Three to six bosons of nucleon mass with a Morse force: energy bounds

N bosons of nucleon mass move in the three-dimensional continuum at zero total momentum, with H = Σpᵢ²/2m + Σv(rᵢⱼ) and
v(r) = 2000 exp(−4r) − 634 exp(−2r).
Energies are in MeV and lengths in fm, with ħ²/m = 41.47. N = 3 and 4 model the triton and ⁴He, whose spin and isospin allow a symmetric function of space; N = 5 and 6 are not nuclei. Bound the ground-state energy E for N = 3 to 6, and decide which clusters are stable.

Bounds and ranges are rounded outwards (lower ends down, upper ends up), with pair levels rounded down, and ⟨h⟩ and its terms up. Percentages come from the printed numbers, and those after ≤ are rounded up.

Pair bounds. E is at least the number of pairs times the lowest level of h = −a∇² + v. Dropping each pair's overall motion gives a = 41.47/(N − 1); the Hall–Post identity Σ(pᵢ − pⱼ)² = NΣpᵢ² − (Σpᵢ)² drops nothing and gives a = 82.94/N. From above, exp(−Σrᵢⱼ²/2Ns) gives each pair ⟨h⟩ = 3a/4s + ⟨v⟩. Percentages are gaps to the best upper bound, relative to its size.

N = 3. With a = 20.735, E ≥ 3 × (−6.35) = −19.05 (140%); with a ≈ 27.65, E ≥ 3 × (−3.23) = −9.69 (22%, 0.03 s). At s = 2.33, E ≤ 3 × (8.900 − 10.183) = −3.849; a function of Σrᵢⱼ² reaches −5.527.

N = 4. With a ≈ 13.82, E ≥ 6 × (−11.34) = −68.04 (114%); with a = 20.735, E ≥ 6 × (−6.35) = −38.10 (20%, 0.02 s). At s = 1.69, E ≤ 6 × (9.202 − 13.132) = −23.580; a function of Σrᵢⱼ² reaches −24.705.

N = 5. With a ≈ 10.37, E ≥ 10 × (−14.96) = −149.60 (101%); with a = 16.588, E ≥ 10 × (−9.05) = −90.50 (21%, 0.02 s). At s = 1.43, E ≤ 10 × (8.700 − 14.636) = −59.360; a function of Σrᵢⱼ² reaches −60.203.

N = 6. With a = 8.294, E ≥ 15 × (−17.71) = −265.65 (94%); with a ≈ 13.82, E ≥ 15 × (−11.34) = −170.10 (24%, 0.04 s). At s = 1.29, E ≤ 15 × (8.037 − 15.499) = −111.930; a function of Σrᵢⱼ² reaches −112.788.

Upper bounds from sums of K Gaussians exp(−Σcᵢⱼrᵢⱼ²), symmetrized as needed:
system | K | E ≤ | gap to the best lower bound | time
N = 3 | 1 | −3.853 | 74% | 0.02 s
N = 3 | 4 | −7.835 | 23% | 0.2 s
N = 3 | 12 | −7.930 | 22% | 1.1 s
N = 3 | 32 | −7.933 | 22% | 5.1 s
N = 4 | 1 | −23.58 | 46% | 0.02 s
N = 4 | 4 | −31.47 | 21% | 0.7 s
N = 4 | 10 | −31.74 | 20% | 2.7 s
N = 4 | 24 | −31.76 | 20% | 23 s
N = 5 | 1 | −59.36 | 42% | 0.07 s
N = 5 | 2 | −73.29 | 23% | 1.5 s
N = 5 | 6 | −74.35 | 22% | 14 s
N = 5 | 14 | −74.50 | 21% | 65 s
N = 6 | 1 | −111.9 | 43% | 0.5 s
N = 6 | 2 | −135.0 | 26% | 16 s
N = 6 | 4 | −136.4 | 25% | 63 s
N = 6 | 7 | −136.9 | 24% | 186 s
Temple's inequality is not used, as it needs ⟨H²⟩, which for this potential and these states was not available in closed form.

Uncertified moments, in h's lowest level / in the last trial state:
N | ⟨T⟩ | rms r | R: probability of r < R
3 | 29.27 / 28.61 | 3.029 / 2.872 | 1.1: 0.106 / 0.099; 2.2: 0.494 / 0.479; 5.6: 0.949 / 0.967
4 | 70.21 / 65.04 | 2.250 / 2.217 | 0.95: 0.098 / 0.094; 1.8: 0.504 / 0.466; 3.9: 0.947 / 0.961
5 | 124.0 / 108.0 | 1.933 / 1.979 | 0.9: 0.101 / 0.098; 1.6: 0.497 / 0.438; 3.3: 0.951 / 0.954
6 | 189.3 / 155.2 | 1.758 / 1.855 | 0.86: 0.098 / 0.098; 1.5: 0.501 / 0.426; 2.9: 0.949 / 0.937
Dividing ⟨h⟩'s excess by h's even-parity gap bounds the chance that a pair is outside that level: (−2.644 + 3.23)/3.23 ≤ 19% for N = 3, (−5.293 + 6.35)/6.35 ≤ 17% for N = 4, (−7.450 + 9.05)/9.05 ≤ 18% for N = 5 and (−9.126 + 11.34)/11.34 ≤ 20% for N = 6.

Results. Two particles have energy in [−0.31439, −0.31438] MeV. For N = 3, −9.69 ≤ E ≤ −7.933: it is 7.6 to 9.4 MeV below its lowest break-up threshold. For N = 4, −38.10 ≤ E ≤ −31.76: it is 22.0 to 30.2 MeV below its lowest break-up threshold. For N = 5, −90.50 ≤ E ≤ −74.50: it is 36 to 59 MeV below its lowest break-up threshold. For N = 6, −170.10 ≤ E ≤ −136.9: it is 46 to 96 MeV below its lowest break-up threshold.